Moment bounds for ions of spin 1 and 3/2 joined by a ligand at 80°

The cluster has seven orbitals and nine electrons, with model parameters in eV:
- ion A: orbitals d₁ and d₂ at ε = −4.4; U = 4, J = 0.8
- ligand L: orbitals x and y at ε = −8; U = 4, J = 0.8
- ion B: orbitals d₁, d₂ and d₃ at ε = −6.8; U = 4, J = 0.8
Each atom has Σ εᵢnᵢ + U Σ nᵢ↑nᵢ↓, plus Kanamori's (U − 5J/2)nᵢnⱼ − 2J Sᵢ·Sⱼ + J(c†ᵢ↑c†ᵢ↓cⱼ↓cⱼ↑ + h.c.) for each pair of its orbitals. The hopping −t Σσ (c†ᵢσ cⱼσ + h.c.) has t = 0.39 for A(d₁)–L(x); t = −0.39 for B(d₁)–L(x); t = 0.46 for A(d₁)–L(y) and B(d₁)–L(y); t = −0.1 for A(d₁)–B(d₁).

E(S) is this finite model's lowest energy with total spin S, measured from −38.8 eV, the rounded minimum without hopping. Do high-degree operators on single atoms or bilinears between atoms give the better lower bound?

Bounds are rounded outwards (lower ones down, upper ones up). Gaps and percentages come from the printed numbers, and those marked ≤ are rounded up.

Writing n(s) for n electrons with spin s, the interacting atoms have these lowest energies at and near their fillings:
- A: 1(1/2) at −4.4; 2(0) at −5.6; 2(1) at −7.2; 3(1/2) at −5.2
- L: 2(0) at −12.8; 2(1) at −14.4; 3(1/2) at −16; 4(0) at −16
- B: 2(0) at −10.4; 2(1) at −12; 3(1/2) at −13.2; 3(3/2) at −15.6; 4(0) at −12; 4(1) at −13.6

Without hopping, a lowest state has 2(1) on A, 4(0) on L and 3(3/2) on B, at −7.2 − 16 − 15.6. With it, numerical eigenvectors give E(1/2) ≤ −0.33636, E(3/2) ≤ −0.33319 and E(5/2) ≤ −0.32784. For certified lower bounds we minimize ⟨H⟩ over symmetric moments that make ⟨X†Y⟩ positive semidefinite for X and Y in one list for the whole cluster, in a state annihilated by Σnᵢ − 9, by the total Sᶻ − S and S⁺, and by operators that lead to an impossible sector. The list always has 1, c, c† and the bilinears within each atom.

One route adds the bilinears between atoms, which gives the D, Q and G conditions. The other makes each interacting atom's density matrix positive, and adds the spin-½ parts of its cubic operators c†cc and quintic ones c†c†ccc, with adjoints, in which just one orbital, a hopping one, appears an odd number of times. For example, with A's orbitals numbered in order, the commutator of c₁↑ with that atom's energy is −4.4c₁↑ + 4n₁↓c₁↑ + 1.6n₂↑c₁↑ + 2.4n₂↓c₁↑ − 0.8S⁻₂c₁↓ + 0.8c†₁↓c₂↓c₂↑. Spin dressing adds Sᶻc↑ + S⁻c↓, with an ion's spin and another atom's hopping electron.

constraints | moments for each S | seconds | E(1/2) ≥ | E(3/2) ≥ | E(5/2) ≥ | gap/|E(1/2)|
atomic density matrices | 211, 211, 211 | 0.7 | −0.572 | −0.464 | −0.3337 | 70%
those + cubic | 451, 451, 451 | 1.9 | −0.3596 | −0.3547 | −0.32786 | 6.9%
those + cubic + quintic | 1335, 1335, 1335 | 23 | −0.3585 | −0.3533 | −0.32786 | 6.6%
DQG | 359, 359, 359 | 1.1 | −0.3376 | −0.33331 | −0.32785 | 0.37%
DQG + atomic density matrices | 409, 409, 409 | 2.8 | −0.3374 | −0.33331 | −0.32785 | 0.31%
both routes | 1453, 1453, 1453 | 38 | −0.33718 | −0.33326 | −0.32785 | 0.24%
both + spin dressing | 1807, 1807, 1807 | 64 | −0.33662 | −0.33324 | −0.32785 | 0.077%

For the doublet, which hopping takes down to −0.336 eV, the atomic route leaves 18 times the gap that DQG does. The trial states put the quartet 3.17 meV above the doublet, and the table proves at least 3.12 meV. These are some uncertified optimal moments for S = 1/2, each rounded on its own, where a hop is Σσ (c†c + h.c.).

mean of | first row | with cubic | DQG | last row | trial state, symmetrized
electrons in A(d₁) | 1.000 | 1.029 | 1.067 | 1.067 | 1.067
electrons in A(d₂) | 1.062 | 1.068 | 1.000 | 1.000 | 1.000
electrons in L(x) | 1.986 | 1.933 | 1.951 | 1.950 | 1.950
electrons in L(y) | 1.831 | 1.904 | 1.914 | 1.916 | 1.916
electrons in B(d₁) | 1.000 | 1.041 | 1.067 | 1.067 | 1.067
electrons in B(d₂) | 1.060 | 1.013 | 1.000 | 1.000 | 1.000
spin squared on A | 1.921 | 1.874 | 1.913 | 1.914 | 1.914
spin squared on B | 3.535 | 3.630 | 3.629 | 3.629 | 3.630
hop A(d₁)–L(x) | 0.072 | 0.351 | 0.288 | 0.292 | 0.293
hop A(d₁)–L(y) | 0.786 | 0.449 | 0.413 | 0.409 | 0.409
hop A(d₁)–B(d₁) | −1.646 | −0.141 | −0.157 | −0.142 | −0.139
hop L(x)–B(d₁) | −0.070 | −0.344 | −0.287 | −0.292 | −0.292
spin product of A and B | −2.291 | −2.332 | −2.357 | −2.358 | −2.358

Scaling every hopping changes the comparison as follows, leaving out S = 5/2 (within 1 meV throughout).

S | factor | E(S) ≤ | with cubic | gap | DQG | gap
1/2 | 0.25 | −0.022942 | −0.02325 | 1.3% | −0.022993 | 0.22%
1/2 | 0.5 | −0.09004 | −0.0928 | 3.1% | −0.09029 | 0.28%
1/2 | 2 | −1.1222 | −1.281 | 14% | −1.1278 | 0.50%
1/2 | 4 | −3.2285 | −3.825 | 18% | −3.2971 | 2.1%
3/2 | 0.25 | −0.022785 | −0.02313 | 1.5% | −0.022787 | ≤0.01%
3/2 | 0.5 | −0.089323 | −0.0920 | 3.0% | −0.089331 | ≤0.01%
3/2 | 2 | −1.1098 | −1.237 | 11% | −1.1109 | 0.099%
3/2 | 4 | −3.2435 | −3.692 | 14% | −3.2572 | 0.42%